A particle in a convex hexagon

The vertices are A(0, 0), B(7, 0), C(7, 2), D(4, 4), E(1, 4) and F(0, 1). Bound the lowest eigenvalue λ of the continuum −∇² with hard walls.

Bounds are rounded outwards (lower ones down, upper ones up), and mean energies are rounded up. Gaps and errors come from the printed bounds.

Each side has a linear function d that vanishes on it, and a point's distance from it is d/|∇d|.

side | function | length | value at (3, 2) | length/distance
AB | d₁ = y | 7 | 2 | 7/2
BC | d₂ = 7 − x | 2 | 4 | 1/2
CD | d₃ = 20 − 2x − 3y | √13 | 8 | 13/8
DE | d₄ = 4 − y | 3 | 2 | 3/2
EF | d₅ = 3x + 1 − y | √10 | 8 | 5/4
FA | d₆ = x | 1 | 3 | 1/3

The area is S = 23.5, the perimeter P = 19.768, and the last column adds up to Q = 8.7083. As d₁ + d₄ = 4, the inradius is R ≤ 4/(1 + 1) ≤ 2.000. With j = 2.4048255… the first zero of J₀, the classical inequalities for convex regions give:

name | inequality | bound
Hersch | λ ≥ (π/2R)² | 0.6168
Makai | λ ≥ (πP/4S)² | 0.4364
Faber–Krahn | λ ≥ πj²/S | 0.7731
Pólya–Szegő | λ ≤ j²Q/2S | 1.072
Pólya | λ ≤ (πP/2S)² | 1.746

Next, |∇ψ|² = (∂yψ)² + (∂xψ)². The longest chords in these directions are 4×(0, 1) (between E and (1, 0)) and 7×(1, 0) (between F and (7, 1)). On a chord t×v, the squared derivative along v costs at least π²/t², so λ ≥ π²(1/16 + 1/49) ≥ 0.8182.

Barta's bound is the infimum of −∇²φ/φ for a positive φ. With φ = d₁ d₂^0.9 d₃^0.2 d₄^0.8 d₅^0.5 d₆^0.5 that ratio is

0.09/d₂² + 2.08/d₃² + 0.16/d₄² + 2.5/d₅² + 0.25/d₆² + 1.2/(d₁d₃) + 1.6/(d₁d₄) + 1/(d₁d₅) − 0.72/(d₂d₃) + 2.7/(d₂d₅) + 0.9/(d₂d₆) − 0.96/(d₃d₄) + 0.6/(d₃d₅) + 0.4/(d₃d₆) − 0.8/(d₄d₅) − 1.5/(d₅d₆).

Exact Bernstein coefficients on 22 triangles show it to be at least 0.666. At (3.3, 2.1), where d = (2.1, 3.7, 7.1, 1.9, 8.8, 3.3), it is 0.6682. This bound is below Faber–Krahn's.

Crouzeix–Raviart elements prove λ₂ ≥ 1.76, so Temple's bound is mean − variance/(1.76 − mean). The trial states are d₁d₂d₃d₄d₅d₆ times a polynomial. The mean energy and variance below belong to the polynomial that is best for Temple, and Rayleigh's upper bound has its own.

degree | terms | mean | variance | Temple | Rayleigh | gap/Rayleigh | time
0 | 1 | 1.242 | 1.28 | no bound | 1.242 | – | 5 ms
1 | 3 | 1.01985 | 0.2859 | 0.6335 | 0.9958 | 36% | 6 ms
2 | 6 | 1.0186 | 0.2728 | 0.6506 | 0.9674 | 33% | 8 ms
4 | 15 | 1.0347 | 0.2152 | 0.7379 | 0.9533 | 23% | 10 ms
6 | 28 | 1.0209 | 0.17084 | 0.7897 | 0.9495 | 17% | 20 ms
8 | 45 | 1.0103 | 0.1402 | 0.8232 | 0.94822 | 13% | 40 ms

Lehmann–Goerisch with 716 quintic finite-element functions gives 0.9473362 ≤ λ ≤ 0.9473367. Measured from the latter, Temple's error at degree 8 is about 140 times Rayleigh's. At F, with 161.6°, ψ grows as r^1.11, but these polynomials as r².